The quadrupole polarizability of a tenth-power sombrero well, in three dimensions

One particle moves in the 3D continuum with H = −½∇² + V and V = −21r⁴/2 + 9r¹⁰/2. The positive function ψ = exp(−r⁶/2) solves Hψ = Eψ with E = 0, and so is the ground state. For W = r² P₂(cos θ), bound α = 2⟨Wψ|(H − E)⁻¹|Wψ⟩/⟨ψ|ψ⟩ from both sides, using only averages in ψ. Bounds are rounded outwards. Widths are taken from the printed bounds; other table entries, intermediate steps and diagnostics use unrounded values.

As an exception, percentages come from the printed numbers.

The density ψ² has ⟨r²⟩ ≈ 0.636850, ⟨r⁴⟩ ≈ 0.523410 and ⟨r⁶⟩ ≈ 0.500000. With u = rψ′/ψ, ⟨u²r²⟩ ≈ 8.75669, ⟨u²r⁴⟩ ≈ 11.9076 and ⟨u²r⁶⟩ ≈ 16.8750, and by parts ⟨2urᵏ⟩ = −(k + 3)⟨rᵏ⟩. The angular factor Y = P₂(cos θ) has mean square 1/5, and −r²∇²Y = 6Y.

For a trial response Fψ, the energy above E is ½⟨|∇F|²⟩, so Hylleraas's principle reads α ≥ ⟨4FW − |∇F|²⟩. With F = f(r)Y this is (1/5)⟨4fr² − f′² − 6f²/r²⟩. The best multiple of r² gives Kirkwood's α ≥ (1/5)×1.0468²/6.3685 ≈ 0.03441. Adding r⁴ gives the matrix [6.36850, 7.32773; 7.32773, 11.0000] and source v = (1.04682, 1.00000), so f = 0.2560 r² − 0.07961 r⁴ and α ≥ (1/5)×0.188351 ≈ 0.037670.

From above, take any flow J that carries the induced charge, −∇·(ψ²J) = 2ψ²W. Then ⟨4FW − |∇F|²⟩ = ⟨|J|² − |J − ∇F|²⟩, so α ≤ ⟨|J|²⟩ (Thomson's principle), with no need for a gap. For J = aY r̂ + br∇Y, any a(r) fixes 6b = 2r³ + ra′ + (2 + 2u)a, and α ≤ (1/5)⟨a² + 6b²⟩. A purely angular flow gives α ≤ (2/15)⟨r⁶⟩ ≈ 0.06667. For a = cr, the bound is (1/30)[2.00000 − 2×4.18728c + Bc²], with B = 4×8.75669 − 15×0.636850 ≈ 25.4740. At c ≈ 0.1644 it is α ≤ 0.04373. Two terms have B = [25.4740, 29.3109; 29.3109, 38.0000] and the source 4v, so a = 0.3846 r − 0.1914 r³ and α ≤ 0.038506.

With n terms on each side (powers 2, 4, 6, 8, … in f, and one lower in a):
n | ms | α ≥ | α ≤ | width/α
1 | 0.9 | 0.0344 | 0.0438 | 25%
2 | 2 | 0.03767 | 0.03851 | 2.2%
3 | 3 | 0.037815 | 0.037857 | 0.11%
4 | 6 | 0.03781833 | 0.03781890 | 0.0015%
6 | 11 | 0.037818387 | 0.037818469 | 0.00022%
8 | 18 | 0.03781839274 | 0.03781839318 | 1.2×10⁻⁶%

Before rounding, the width is exactly ⟨|J − ∇F|²⟩. The flow accounts for 64% of it at n = 1 and 82% at n = 2. Kirkwood's value, 0.0344141, is 9.0% too low. Read backwards with the last row, Unsöld's α ≤ 2⟨W²⟩/Δ limits the gap Δ from E to this channel's spectrum to at most 5.537.